Barta's bound for the Heisenberg model on a 12-site fragment of the square lattice

For 12 spins 1/2, H = Σ Sᵢ·Sⱼ over 15 bonds: 1–2, 1–4, 2–5, 3–4, 3–8, 4–5, 4–9, 5–6, 5–10, 6–11, 7–8, 8–9, 9–10, 10–11, 11–12. Bound the lowest energy E with total Sᶻ = 0, and the step from E to the lowest energy with Sᶻ = 1.

Bounds are rounded outwards (lower ones down, upper ones up) unless marked “about”. Errors and the step's range come from the printed bounds.

Rotating the sublattice {1,3,5,7,9,11} by π about z (Marshall) makes every exchange element −1/2, so E ≥ min Hψ/ψ for any ψ > 0 on the 924 configurations with 6 spins down. By Lieb–Mattis the ground state has spin (6 − 6)/2 = 0, so E is its energy. If a counts antiparallel bonds, ψ = 1 has Hψ/ψ = 3.75 − a. As a is at most 15 and averages 15×2×6×6/(12×11) = 90/11, −11.25 ≤ E ≤ −4.431.

Take ψ = tᵃ with t = 1.3. Exchanging an antiparallel bond's spins adds −½t^(the change in a) to the diagonal energy. The worst configuration at each a:
a | configurations | down spins of the worst | Hψ/ψ
15 | 2 | {1,3,5,7,9,11} | −3.75 − ½(3t⁻² + 2t⁻³ + 7t⁻⁴ + 2t⁻⁵ + t⁻⁶) ≥ −6.692
13 | 8 | {2,3,5,7,9,11} | −2.75 − ½(t² + 5t⁻² + 4t⁻³ + 3t⁻⁴) ≥ −6.510
12 | 16 | {2,3,4,6,7,10} | −2.25 − ½(t + 1 + 2t⁻¹ + 4t⁻² + 3t⁻⁴ + t⁻⁵) ≥ −6.013
11 | 74 | {1,3,5,7,10,11} | −1.75 − ½(t⁴ + 2 + 2t⁻¹ + 6t⁻²) ≥ −6.723
10 | 104 | {1,3,4,5,7,11} | −1.25 − ½(t⁵ + t + 2 + t⁻¹ + 4t⁻² + t⁻³) ≥ −6.553
9 | 168 | {2,3,5,7,10,11} | −0.75 − ½(t⁴ + 2t² + 4 + 2t⁻¹) ≥ −6.638
8 | 224 | {1,2,8,9,10,11} | −0.25 − ½(2t³ + 2t² + 2t + 2) ≥ −6.437
7 | 178 | {1,3…7} | 0.25 − ½(t⁵ + 2t³ + t + 3) ≥ −5.954
6 | 96 | {2,3,5,6,7,8} | 0.75 − ½(t⁴ + 2t³ + 3t²) ≥ −5.411
5 | 40 | {2,5,6,7,10,11} | 1.25 − ½(t⁶ + t⁴ + 3t²) ≥ −5.127
4 | 12 | {1…6} | 1.75 − ½(2t⁵ + 2t³) ≥ −4.160
3 | 2 | {1,3,4,7,8,9} | 2.25 − ½(t⁶ + t⁴ + t²) ≥ −2.437
So E ≥ −6.723. Raising t worsens the row a = 11, and lowering it a = 15. Numerically, those values of a hold 28% and 20% of the true state's weight.

For comparison, H is the sum of the stars of 1, 2, 3 and 4 bonds around {1,3,5,7,9,11}, with the minima −(1 + 2)/4, −(2 + 2)/4, −(3 + 2)/4 and −(4 + 2)/4, so E ≥ −0.75 − 2×1 − 2×1.25 − 1.5 = −6.75.

The eigenvector certifies −5.91582 ≤ E ≤ −5.91581. Barta's and Rayleigh's bounds, each optimized, with parameters counted after symmetry and errors relative to that upper end:
  tᵃ (1 parameter): −6.719 (14%) and −5.667 (4.2%)
  a factor per bond (9 parameters): −6.406 (8.3%) and −5.803 (1.9%)
  + pairs at distance 2 (19 parameters, 0.1 s): −6.236 (5.4%) and −5.858 (0.98%)
  + all pairs (30 parameters, 0.2 s): −6.093 (3.0%) and −5.883 (0.55%)
Rayleigh's best t is about 1.434, and at its unrounded value Barta's bound is about −8.3.

With 5 spins down, such functions give [−5.945, −5.727]. So by them alone the singlet–triplet gap lies between −5.945 + 5.883 = −0.062 and −5.727 + 6.093 = 0.366, which doesn't even show its sign. That sector's eigenvector certifies [−5.73972, −5.73971], and the two eigenvectors narrow the difference to [0.17609, 0.17611].